From density inequalities to an energy bound: W⁴⁹⁺

W⁴⁹⁺ (manganese-like tungsten) has 25 electrons and a fixed nucleus, with H = Σᵢ(−½∇ᵢ² − 74/rᵢ) + W (continuum, nonrelativistic, atomic units), where W sums 1/rᵢⱼ over 300 pairs. A state with density ρ has kinetic energy T ≥ K∫ρ^(5/3) with K = 2.235 (Lieb–Thirring, with Frank, Hundertmark, Jex and Nam's constant), and ⟨W⟩ ≥ D(ρ) − C∫ρ^(4/3) with C = 1.68 (Lieb–Oxford), where D is the Hartree energy. Use them to bound W⁴⁹⁺'s lowest energy E.

Bounds are rounded outwards (lower ones down, upper ones up). Gaps and percentages come from the printed numbers.

The Hartree–Fock determinant [Ar] 3d⁷ ⁴F gives E ≤ −13363. It has T = 13363 against K∫ρ^(5/3) = 9785, and a repulsion 203 below its Hartree energy against the allowance C∫ρ^(4/3) = 434 (ρ spherically averaged). So Lieb–Thirring gives away 3578, or 27% of T, and Lieb–Oxford 231.

Without W, Lieb–Thirring gives E ≥ −1.471 × 74² × 25^(1/3) ≥ −23554, where the exact shells give −74²(2/2 + 8/8 + 15/18) ≥ −15516. To keep W, use D(ρ) ≥ ∫Vρ − D(σ), which drops D(ρ − σ) ≥ 0. Here σ is a sum of Gaussians of charges q and radii a, with the potential V = Σq erf(r/a)/r. Then E ≥ 25μ − D(σ) + ∫min[Kρ^(5/3) − Cρ^(4/3) − (74/r − V + μ)ρ], minimized over ρ at each point. With (q, a) = (0.26, 0.003), (1.6, 0.014), (6.4, 0.044), (16.9, 0.12) and μ = −170, E ≥ −21006. That is still 5490 below the bare shells.

Instead, apply Lieb–Thirring only to a share ε of T, just to tame the concave term, and keep the rest exact. As f(ρ) = εKρ^(5/3) − Cρ^(4/3) ≥ −C²ρ/(4εK), that costs about εT + 25C²/(4εK) = 13363ε + 7.89/ε, which suggests ε ≈ 0.024. The full bound is best at ε = 0.024, which leaves 25 electrons in h = −0.488∇² − 74/r + V − C²/(0.096K), a shift of about 13.2. Then (q, a) = (1.3, 0.012), (6.4, 0.05), (17.4, 0.16) gives D(σ) ≤ 2229.16 (the unrounded sum of self-energies near 56.2, 327, 755 and cross terms near 183, 159, 750) and, per electron, the lower bounds 1s² −2489.43, 2s² −500.40, 2p⁶ −483.90, 3s² −191.81, 3p⁶ −184.85, 3d⁷ −172.80, so E ≥ −11585.38 − 2229.16 ≥ −13815.

A better line under f is a tangent to its convex envelope g, taken at the local value of σ: f(ρ) ≥ g(σ) + g′(σ)(ρ − σ). For ε = 0.032, g = f above ρ = (C/(2εK))³ = 1620, where the determinant has about 7.3 electrons. Now h = −0.484∇² − 74/r + V + g′(σ), with (q, a) = (0.17, 0.0061), (1.2, 0.014), (6.4, 0.051), (17.4, 0.16). The tables give its terms at a few radii (adding V's parts as rounded), and then its filled levels beside the unscreened ones.

r | σ | V | g′(σ)
0.01 | 65400 | 17 + 83 + 140 + 123 = 363 | 103
0.02 | 18400 | 8 + 57 + 135 + 122 = 322 | 23.9
0.05 | 4010 | 3 + 24 + 107 + 119 = 253 | −5.50
0.1 | 702 | 2 + 12 + 64 + 108 = 186 | −9.87
0.2 | 160 | 0.8 + 6.0 + 32.0 + 80.3 = 119.1 | −9.87
0.5 | 0.0438 | 0.3 + 2.4 + 12.8 + 34.8 = 50.3 | −9.87

subshell | electrons | −74²/(1.936n²) | determinant's orbital energy | level ≥
1s | 2 | −2829 | −2466 | −2443.21
2s | 2 | −707 | −494 | −495.29
2p | 6 | −707 | −478 | −481.16
3s | 2 | −314 | −183 | −188.51
3p | 6 | −314 | −176 | −182.13
3d | 7 | −314 | −164 | −170.69

With D(σ) ≤ 2236.87 (the unrounded sum of self-energies near 1.89, 41.0, 320, 755 and cross terms near 15.1, 23.9, 20.8, 164, 147, 748) and ∫[σg′(σ) − g(σ)] ≤ 91.73, E ≥ −11428.59 − 2236.87 − 91.73 ≥ −13758. Other shares, with σ refitted, give:

ε | constant shift: E ≥ | tangent: E ≥ | gain
0.008 | −14255 | −14255 | none
0.02 | −13826 | −13799 | 27
0.06 | −14134 | −13826 | 308
0.1 | −14704 | −13976 | 728

Evaluating each step in the determinant splits the gap (uncertified):

step | constant, ε = 0.024 | tangent, ε = 0.032
Lieb–Oxford | 231.0 | 231.0
Lieb–Thirring on εT | 85.9 | 114.5
replacing f by a line | 129.7 | 44.5
D(ρ − σ) | 0.4 | 0.3
the rest (orbital relaxation, mesh and rounding) | 5.0 | 4.7

The pointwise, constant and tangent bounds miss the determinant by 57%, 3.4% and 3.0% of its energy. In the last, Lieb–Oxford causes 58% of the gap. The bound −13758 closes 82% of the bare shells' gap. Onsager's smearing, which needs no share of T, gives the best bound, E ≥ −13548. The pointwise, constant and tangent bounds took 0.9, 1 and 6 seconds, but the constant one started from the σ of Onsager's bound, which took 3.